Model of an ion on its third red and first blue sidebands with a Kerr term: seventh level of a sector

A doublet (σz = ±1, σ₊ = σ₋† = |↑⟩⟨↓|) couples to an untruncated oscillator a. In units of a's quantum,
H = a†a + 0.5σz + 0.2a†²a² + 0.15(a³σ₊ + a†³σ₋) + 1.5(a†σ₊ + aσ₋).
Enclose the seventh-lowest eigenvalue E among the states that H connects to |0,↓⟩ (no quanta).

Bounds are rounded outwards (lower ones down, upper ones up). Gaps come from the printed numbers.

a³σ₊ annihilates |0,↓⟩, and a†σ₊ and a†³σ₋ alternately generate |0,↓⟩, |1,↑⟩, |4,↓⟩, |5,↑⟩, |8,↓⟩, …. In this chain d(n) = ⟨n|H|n⟩ and β(n) = ⟨n−1|H|n⟩², counting sites from 0.
|4j,↓⟩: d(2j) = 4j − 0.5 + 0.2(4j)(4j−1) = 3.2j² + 3.2j − 0.5, β(2j) = 0.0225(4j)(4j−1)(4j−2).
|4j+1,↑⟩: d(2j+1) = (4j+1) + 0.5 + 0.2(4j+1)(4j) = 3.2j² + 4.8j + 1.5, β(2j+1) = 2.25(4j+1).
Thus d = −0.5, 1.5, 5.9, 9.5, 18.7, 23.9, 37.9, 44.7, … and β = 0, 2.25, 0.54, 11.25, 7.56, 20.25, 29.7, 29.25, ….

For any weight q > 0, a link can lower the energy by at most qψ(n)² + (β/q)ψ(n−1)², by a completed square. So H ≥ diag R, with R(n) = d(n) − q(n) − β(n+1)/q(n+1) and q(0) = 0. For the tail, q(2j) = 0.09(4j)(4j−1) and q(2j+1) = 0.4(4j+1) give
R(2j) = 3.2j² + 3.2j − 0.5 − 0.09(4j)(4j−1) − 5.625 = 1.76j² + 3.56j − 6.125,
R(2j+1) = 3.2j² + 4.8j + 1.5 − 0.4(4j+1) − 0.25(4j+2) = 3.2j² + 2.2j + 0.6.
Beyond site 11, R(n) ≥ R(12) = 78.595 ≥ x = 35.82, so there the pivots of H − x, eliminated inwards by p(n) = d(n) − x − β(n+1)/p(n+1), are at least q(n). From q(12) = 49.68, rounding down:
p(11): 69.68 − 273.24/49.68 → 64.18
p(10): 59.68 − 47.25/64.18 → 58.943
p(9): 36.08 − 153.9/58.943 → 33.469
p(8): 27.68 − 38.25/33.469 → 26.537
p(7): 8.88 − 75.6/26.537 → 6.031
p(6): 2.08 − 29.25/6.031 → −2.77
p(5): −11.92 + 29.7/2.77 → −1.198
p(4): −17.12 + 20.25/1.198 → −0.217
p(3): −26.32 + 7.56/0.217 → 8.518
p(2): −29.92 − 11.25/8.518 → −31.241
p(1): −34.32 + 0.54/31.241 → −34.303
p(0): −36.32 + 2.25/34.303 → −36.255
With six negative pivots, Sylvester's law of inertia allows at most six levels below x, so E ≥ 35.82.

Cutting the chain after site 11 can only raise each level (Ritz). At x = 35.822, rounding up:
p(11): 69.678 → 69.678
p(10): 59.678 − 47.25/69.678 → 59
p(9): 36.078 − 153.9/59 → 33.47
p(8): 27.678 − 38.25/33.47 → 26.536
p(7): 8.878 − 75.6/26.536 → 6.03
p(6): 2.078 − 29.25/6.03 → −2.772
p(5): −11.922 + 29.7/2.772 → −1.207
p(4): −17.122 + 20.25/1.207 → −0.344
p(3): −26.322 + 7.56/0.344 → −4.345
p(2): −29.922 + 11.25/4.345 → −27.332
p(1): −34.322 + 0.54/27.332 → −34.302
p(0): −36.322 + 2.25/34.302 → −36.256
Seven are negative, so E < 35.822.

Likewise, with more digits and enough sites to converge, for levels 1 to 8:
level | uncoupled | lower | upper
1 | −0.5 | −1.3228 | −1.3227
2 | 1.5 | 2.1114 | 2.1115
3 | 5.9 | 3.9356 | 3.9357
4 | 9.5 | 10.6870 | 10.6871
5 | 18.7 | 16.5338 | 16.5339
6 | 23.9 | 24.8705 | 24.8706
7 | 37.9 | 35.8207 | 35.8208
8 | 44.7 | 45.1838 | 45.1839
Levels 2 and 3 stay at least 1.82 apart.

Levels 6 to 8 have the mean spacing D ≈ 10.2. Each row is a separate certificate, whose pivots keep more digits than the worked ones.
last site kept | lower (pivots) | upper (chain cut there) | gap/D | time
6 | 35.22 | 39.88 | 0.46 | 5 ms
7 | 35.55 | 36.76 | 0.12 | 4 ms
8 | 35.60 | 35.87 | 0.026 | 4 ms
10 | 35.82039 | 35.82077 | 3.7e-5 | 4 ms
11 | 35.8207220 | 35.8207256 | 3.5e-7 | 5 ms
13 | 35.8207238379 | 35.8207238386 | 6.9e-11 | 6 ms

The uncertified eigenvector's largest weights are 46% on |12,↓⟩, 37% on |13,↑⟩ and 12% on |9,↑⟩, with ⟨a†a⟩ ≈ 12.1 and ⟨σz⟩ ≈ −0.018.